Whole electrons as constraints: HSBO as the B–O bond stretches, (8e, 7o)

The model geometry is planar Cs, with these bond lengths in Å: B–O 1.21; B–S 1.77; S–H 1.34. Angles: O–B–S 180°, H–S–B 94°. From there B–O is set to r = 1.21, 2.4, 3 and 3.9 Å, the pieces moving rigidly. At each point H is the Coulomb Hamiltonian of 8 electrons in the 7 active orbitals of a ¹A′ CASSCF/cc-pVDZ solution, with 11 inner orbitals (9 a′, 2 a″) kept full. This finite model is defined by its integrals in double precision, and its lower bounds say nothing about the continuum.

The active orbitals are rotated to diagonalize their Löwdin population on one side of the bond, A (O), assigned to A if that exceeds ½, and made natural within each side. At 3.9 Å, A has orbitals 1, 2, 3, 4 and 5 of these (Cs labels), where outer means beyond the valence shells:
1 (a′): O 2s
2 (a″): O 2pπ
3 (a′): O 2p
4 (a′): O 2p
5 (a″): outer O p
6 (a′): on B; B 2s 54%, B 2p 42%
7 (a′): B 2p

E(r) is H's lowest singlet eigenvalue, in millihartree (mEh) from −497.854 hartree, and the stretching energy is E(3.9 Å) − E(1.21 Å). Do the density-matrix lower bounds share out fractions of an electron, and what does it buy to forbid that?

Energy bounds are rounded outwards (lower ones down, upper ones up). The gaps and percentages that follow come from the printed numbers.

⟨H⟩ is linear in the one- and two-electron density matrices (the moments), so its minimum under conditions that every state obeys is a lower bound, here certified in interval arithmetic. The minimizing moments are called the optimum. With annihilators a, occupations n = a†a and their total N, ⟨B†B⟩ ≥ 0 for any linear combination B of monomials aa (D), a†a† (Q) or a†a (G). For aaa (T1) or a†aa (T2), the three-electron terms cancel in ⟨B†B + BB†⟩ ≥ 0. The moments are spin-invariant, and obey the sum rules ⟨X(N − 8)⟩ = ⟨XS_z⟩ = 0 for X = 1 or a†a.

A count K, meaning a sum of occupations with integer coefficients, has integer eigenvalues, so ⟨(K − j)(K − j − 1)⟩ ≥ 0 for every whole j. This cut is linear in the moments. It says that if ⟨K⟩ has the fractional part f, then K's variance is at least f(1 − f), where G only asks for 0.

Full CI gives a numerically exact trial state Ψ, and a stretching energy of 362.79 mEh. Each lower bound below is followed by its gap to the trial energy, as a share of that. N_A counts the active electrons on A, and is listed by its mean and variance (rounded and uncertified).
r | E ≤ | N_A in Ψ | E ≥ by DQG | its N_A | E ≥ by DQG+T1+T2 | its N_A
1.21 Å | −0.290 | 5.676, 0.850 | −4.90 (1.3%) | 5.671, 0.835 | −0.804 (0.14%) | 5.675, 0.846
2.4 Å | 333.23 | 6.104, 0.176 | 321.33 (3.3%) | 6.149, 0.161 | 330.22 (0.83%) | 6.132, 0.167
3 Å | 358.781 | 6.005, 0.024 | 354.06 (1.3%) | 6.021, 0.029 | 358.375 (0.11%) | 6.012, 0.025
3.9 Å | 362.500 | 6.000, 0.001 | 360.882 (0.45%) | 6.002, 0.003 | 362.482 (0.0050%) | 6.000, 0.001
At 3.9 Å neither optimum clearly breaks the cut for N_A, but other counts can still be too sharp. (A's number of orbitals is 5 at 3.9 Å but 4 at 1.21 Å, which shifts N_A between rows by itself.)

At 3.9 Å, Ψ has the leading weights |2211011⟩ 0.994, |2011211⟩ 0.0039, |2111111⟩ 0.00067, |2210021⟩ 0.00059 (digits are occupations), and the mean occupations 2.00, 1.99, 1.00, 1.00, 0.01, 1.00, 1.00. The DQG optimum has 2.00, 1.99, 1.00, 1.00, 0.01, 1.00, 1.00. A search over coefficients 0 and ±1 now adds, at first one at a time, cuts that are violated by over 0.001 (n with no arrow counts both spins). Each line describes the optimum under the cuts above it, only the first few are shown, and a sum marked ≈ was taken before rounding. From DQG, each line's cut is the best of up to six tried.

From DQG, where E ≥ 360.882:
K = n₁ + n₂ + n₅ has the mean 3.9967 and the variance 0.0004, below 0.9967×0.0033 = 0.0033 (in Ψ, 3.9999 and 0.0001). Imposing ⟨(K − 3)(K − 4)⟩ ≥ 0 gives E ≥ 360.921, with 2.4% of the gap closed.
K = n₁↑ + n₂↓ + n₅↑ + n₆↓ − n₁↓ − n₂↑ − n₅↓ has the mean 0.5003 and the variance 0.2480, below 0.5003×0.4997 = 0.2500 (in Ψ, 0.5001 and 0.2511). Imposing ⟨K(K − 1)⟩ ≥ 0 gains next to nothing.
K = n₁↑ + n₂↓ + n₇↓ − n₁↓ − n₂↑ has the mean 0.4988 and the variance 0.2482, below 0.4988×0.5012 = 0.2500 (in Ψ, 0.5000 and 0.2505). Imposing ⟨K(K − 1)⟩ ≥ 0 gives E ≥ 360.929, with 2.9% of the gap closed so far.

At 2.4 Å, the orbitals are 1 [O 2s, a′], 2 [O 2pπ, a″], 3 [O 2p, a′], 4 [O 2p, a′], 5 [outer O p, a″], 6 [on B, a′] and 7 [B 2p, a′], with the first 5 on A. Ψ has the leading weights |2211011⟩ 0.745, |2212001⟩ 0.072, |2221010⟩ 0.065, |2220020⟩ 0.062, and the mean occupations 1.99, 1.99, 1.12, 0.99, 0.01, 1.02, 0.87. The DQG optimum has 1.99, 1.96, 1.21, 0.97, 0.02, 1.05, 0.80.

From DQG, where E ≥ 321.33:
K = n₄ + n₆ has the mean 2.024 and the variance 0.007, below 0.024×0.976 = 0.023 (in Ψ, 2.009 and 0.026). Imposing ⟨(K − 2)(K − 3)⟩ ≥ 0 gives E ≥ 321.44, with 0.9% of the gap closed.
K = n₁↑ + n₂↑ + n₅↑ has the mean 1.9854 and the variance 0.0122, below 0.9854×0.0146 = 0.0144 (in Ψ, 1.9961 and 0.0045). Imposing ⟨(K − 1)(K − 2)⟩ ≥ 0 gives E ≥ 321.58, with 2.1% of the gap closed so far.
K = n₂↑ + n₅↑ − n₇↓ has the mean 0.5887 and the variance 0.2377, below 0.5887×0.4113 = 0.2421 (in Ψ, 0.5618 and 0.2468). Imposing ⟨K(K − 1)⟩ ≥ 0 gives E ≥ 321.68, with 2.9% of the gap closed so far.
K = n₁↓ + n₂↑ + n₅↑ has the mean 1.9845 and the variance 0.0142, below 0.9845×0.0155 = 0.0153 (in Ψ, 1.9961 and 0.0045). Imposing ⟨(K − 1)(K − 2)⟩ ≥ 0 gives E ≥ 321.81, with 4.0% of the gap closed so far.

The lower bounds after up to 12 such cuts each, with the share of each gap that the cut for N_A alone closes, and that all of them close (– if the search found none violated by over 0.001 at the start, or there was no gap):
r | DQG and cuts | N_A alone | all cuts | DQG+T1+T2 and cuts | N_A alone | all cuts
1.21 Å | −4.90 (1.3%) | – | – | −0.804 (0.14%) | – | –
2.4 Å | 321.84 (3.1%) | – | 4.3% | 330.22 (0.83%) | – | –
3 Å | 354.14 (1.3%) | – | 1.7% | 358.375 (0.11%) | – | –
3.9 Å | 360.935 (0.43%) | – | 3.3% | 362.482 (0.0050%) | – | –

At 3.9 Å, DQG with cuts (6.7 s, the whole search included) is still looser than DQG+T1+T2 without (2.6 s). In this orbital space the stretching energy is at least 360.882 − (−0.290) = 361.172 mEh by DQG, and at least 362.482 − (−0.290) = 362.772 by DQG+T1+T2.